Building the Kantorovich potential of three atoms on 10 sites of a simple cubic lattice

A finite lattice model has three atoms, at most one per site. The sites are A (1,0,0), B (0,1,0), C (1,1,0), D (2,1,0), E (2,2,0), F (1,3,0), G (2,3,0), H (1,1,1), J (1,2,1), K (2,2,1). The soft-core pair energy 100/(1 + r⁶/27) is rounded to w = 96, 77, 50, 30, 18, 11, 5, 4, 3 at squared distances r² = 1, 2, 3, 4, 5, 6, 8, 9, 10. The mean occupations are ρ = A 0.2, B 0.2, C 0.65, D 0.25, E 0.25, F 0.15, G 0.15, H 0.25, J 0.25, K 0.65. A plan is a mixture of configurations (lists of occupied sites) with these means, and V is the least mean repulsion of any plan. No quantum state with these occupations has less.

The pair energies are
   B  C  D  E  F  G  H  J  K
A 77 96 77 18  4  3 77 18 11
B    96 30 18 18  5 77 50 11
C       96 77 30 18 96 77 50
D          96 18 30 77 50 77
E             77 96 50 77 96
F                96 18 77 50
G                   11 50 77
H                      96 77
J                         96

Given any potential u on the sites, call a configuration's repulsion minus its sum of u its net energy. If c is the lowest of the 120 net energies, averaging gives V ≥ c + Σ u_i ρ_i. Start from u = 0. The lowest configurations are AFK, BDG, so V ≥ c = 4 + 11 + 50 = 65.

If every lowest configuration has at most k atoms in a set S, but ρ(S) > k, raising u on S by δ gains δ(ρ(S) − k), until a fuller configuration ties. Each step scans many sets for an S with a large gain. It lists the configurations that are lowest, then one that ties with them soonest and its present net energy.
1. S = CDEHJK has ρ = 2.3 but gets 1 from AFK, BDG. AEJ has 2 there, at 113, so δ = 48. Now u = (0, 0, 48, 48, 48, 0, 0, 48, 48, 48), c = 17, V ≥ 127.4.
2. S = CDEHJK has ρ = 2.3 but gets at most 2 from AEJ, AFK, BDG, DFH. CDJ has 3 there, at 223 − 48 − 48 − 48 = 79, so δ = 62. Now u = (0, 0, 110, 110, 110, 0, 0, 110, 110, 110), c = −107, V ≥ 146.
3. S = ABCFG has ρ = 1.35 but gets at most 1 from AEJ, CDJ, CDK, CEH, CEK, CHK, CJK, DEH, DEJ, DFH, DHJ, DJK, EHJ, EHK. CGH has 2 there, at 125 − 110 − 110 = −95, so δ = 12. Now u = (12, 12, 122, 110, 110, 12, 12, 110, 110, 110), c = −119, V ≥ 150.2.
4. S = ABFGK has ρ = 1.35 but gets at most 1 from AEJ, CDJ, CDK, CEH, CEK, CGH, CHK, CJK, DFH. BDK has 2 there, at 118 − 12 − 110 − 110 = −114, so δ = 5. Now u = (17, 17, 122, 110, 110, 17, 17, 110, 110, 115), c = −124, V ≥ 151.95.
5. S = ABC has ρ = 1.05 but gets at most 1 from AEJ, BDK, CDK, CEK, CFK, CGH, CHK, CJK, DFH. ACK has 2 there, at 157 − 17 − 122 − 115 = −97, so δ = 27. Now u = (44, 44, 149, 110, 110, 17, 17, 110, 110, 115), c = −151, V ≥ 153.3.

The lowest configurations can now be mixed into ρ, and such a plan attains the bound:
probability | configuration | repulsion | sum of u
0.2 | AEJ | 18 + 18 + 77 = 113 | 264
0.15 | BDK | 30 + 11 + 77 = 118 | 269
0.15 | CFK | 30 + 50 + 50 = 130 | 281
0.15 | CGH | 18 + 96 + 11 = 125 | 276
0.1 | CDK | 96 + 50 + 77 = 223 | 374
0.1 | CHK | 96 + 50 + 77 = 223 | 374
0.05 | BCK | 96 + 11 + 50 = 157 | 308
0.05 | CEK | 77 + 50 + 96 = 223 | 374
0.05 | CJK | 77 + 50 + 96 = 223 | 374
Hence V = 0.2·113 + 0.15·118 + 0.15·130 + 0.15·125 + 0.1·223 + 0.1·223 + 0.05·157 + 0.05·223 + 0.05·223 = 153.3, which is 91.56 below the mean field, Σ_{i<j} w_ij ρ_i ρ_j = 244.86. Relative to that 91.56, the gap was 96% initially, 28% after step 1, 3.4% after step 3 and 1.5% after step 4.

A state with this density exceeds V by its mean net energy above c. The next configurations are CDJ (5 above), CEH (5 above), AEK (7 above), AJK (7 above), BEK (7 above) and CEJ (13 above). So any state with this density, quantum or classical, whose repulsion is at most 153.8 has at least 90% of its probability on the ten lowest ones.